Casimir bounds for Cr₁₄ as a 14-site fragment of the simple cubic lattice

All 14 sites are Cr³⁺ (s = 3/2). H = Σ J Sᵢ·Sⱼ over 18 bonds (model values, cm⁻¹):
J = 4 on 1–2, 1–6, 2–7, 3–4, 3–6, 4–7, 5–6, 6–7, 6–8, 7–9, 8–9, 8–11, 8–13, 9–10, 9–12, 9–14, 11–12, 13–14
Bound E₀, the lowest of its 2.7×10⁸ energies, by splitting H into solvable pieces.

Bounds, including those in the coupled state's steps, are rounded outwards (lower ones down, upper ones up). Gaps, the slack and its shares come from the printed numbers.

If H is a sum of pieces, E₀ is at least the sum of their lowest eigenvalues. S(A) sums the spins on the sites A, so S(A)² = Σ s(s+1) + 2Σ Sᵢ·Sⱼ. Two such spins of sizes a and b, coupled to c (written a ⊗ b → c), have S(A)·S(B) = [c(c+1) − a(a+1) − b(b+1)]/2. Images are under the 8 symmetries generated by (11 13)(12 14), (1 3)(2 4) and (1 12)(2 11)(3 14)(4 13)(5 10)(6 9)(7 8).

Minimizing each bond, E₀ ≥ −18×4×(3/2)×(3/2 + 1) = −270. That would need S₆·S(1,3,5,7,8) = −5×3.75 = −18.75, below its minimum −12.75.

A star is a site with some of its neighbours. A linear program shares the couplings among stars:
  4 S₆·S(1,3,5,7,8) ≥ −4×(3/2)×(15/2 + 1) = −51; likewise S₉·S(7,8,10,12,14)
  4 S₂·S(1,7) ≥ −4×(3/2)×(3 + 1) = −24; likewise S₄·S(3,7), S₁₁·S(8,12) and S₁₃·S(8,14)
So E₀ ≥ −2×51 − 4×24 = −198. Bicliques such as S(1,7)·S(2,6) gain nothing.

Any state's mean energy bounds E₀ from above. A collinear state with 2, 4, 6, 9, 11, 13 down satisfies every bond and gives −18×9 = −162. In a coupled state Sᵢ acts as gᵢS(A) (projection theorem), with g = 1 at first. Joining A to B adds the energy K times the product S(A)·S(B), where K = Σ J gᵢgⱼ over the bonds between them:
  Align S(1,5,7) to 9/2: g = 1/3.
  Align S(9,11,13) to 9/2: g = 1/3.
  Align S(10,12,14) to 9/2: g = 1/3.
  S(1,5,7) with S₂, 9/2 ⊗ 3/2 → 3: product (12 − 24.75 − 3.75)/2 = −8.25, K = 2×4×(1/3) = 8/3, energy −22; g scales by (24.75 − 8.25)/12 = 11/8 and −3/8.
  S(1,2,5,7) with S₃, 3 ⊗ 3/2 → 9/2: product (24.75 − 12 − 3.75)/2 = 4.5, K = 0, energy 0; g scales by (12 + 4.5)/24.75 = 2/3 and 1/3.
  S(1,2,3,5,7) with S₄, 9/2 ⊗ 3/2 → 3: product (12 − 24.75 − 3.75)/2 = −8.25, K = 4×(1/3) + 4×(11/36) = 23/9, energy −253/12; g scales by (24.75 − 8.25)/12 = 11/8 and −3/8.
  S(1…5,7) with S₈, 3 ⊗ 3/2 → 9/2: product (24.75 − 12 − 3.75)/2 = 4.5, K = 0, energy 0; g scales by (12 + 4.5)/24.75 = 2/3 and 1/3.
  S(1…5,7,8) with S₆, 9/2 ⊗ 3/2 → 3: product (12 − 24.75 − 3.75)/2 = −8.25, K = 3×4×(121/432) + 4×(11/36) + 4×(1/3) = 71/12, energy −48.8125; g scales by (24.75 − 8.25)/12 = 11/8 and −3/8.
  S(1…8) with S(10,12,14), 3 ⊗ 9/2 → 15/2: product (63.75 − 12 − 24.75)/2 = 13.5, K = 0, energy 0; g scales by (12 + 13.5)/63.75 = 2/5 and 3/5.
  S(1…8,10,12,14) with S(9,11,13), 15/2 ⊗ 9/2 → 3: product (12 − 63.75 − 24.75)/2 = −38.25, K = 4×(1331/8640)×(1/3) + 3×4×(11/60)×(1/3) + 5×4×(1/5)×(1/3) > 2.27206, energy < −86.906.
So E₀ ≤ −22 − 253/12 − 48.8125 − 86.906 < −178.80, with S = 3.

method | certified E₀ | relative gap to −188.16
18 bonds | ≥ −270.00 | 43%
+ 82 stars | ≥ −198.00 | 5.2%
+ 5 bicliques | ≥ −198.00 | 5.2%
+ mixtures of S(A)², S(B)², S(A)·S(B) on pairs, ≤ 6 connected sites, stars or bicliques (0.6 s) | ≥ −198.00 | 5.2%
SDP, ⟨O†O⟩ ≥ 0 for O linear in the spins (28 moments, <0.1 s) | ≥ −270.01 | 44%
SDP, O quadratic (888 moments, 1 s) | ≥ −188.78 | 0.33%
collinear | ≤ −162.00 | 14%
coupled | ≤ −178.80 | 5.0%
matrix-product state (80 multiplets kept, S = 3, 3 s) | ≤ −188.16 | 0

Uncertified ⟨Sᵢ·Sⱼ⟩, averaged over images, in the matrix-product state (coupled state in brackets): −3.02 (−2.65) on 1–2, −2.48 (−2.48) on 1–6, −2.61 (−2.49) on 2–7, −2.63 (−2.43) on 5–6, −2.41 (−2.32) on 6–7, −2.26 (−2.36) on 6–8. The last split's slack, −188.16 + 198 = 9.84, divides among its pieces by how far their means in that state (from unrounded correlations) exceed their minima:
piece | mean | minimum | share with images
4 S₂·S(1,7) | −22.54 | −24 | 59%
4 S₆·S(1,3,5,7,8) | −49.0 | −51 | 41%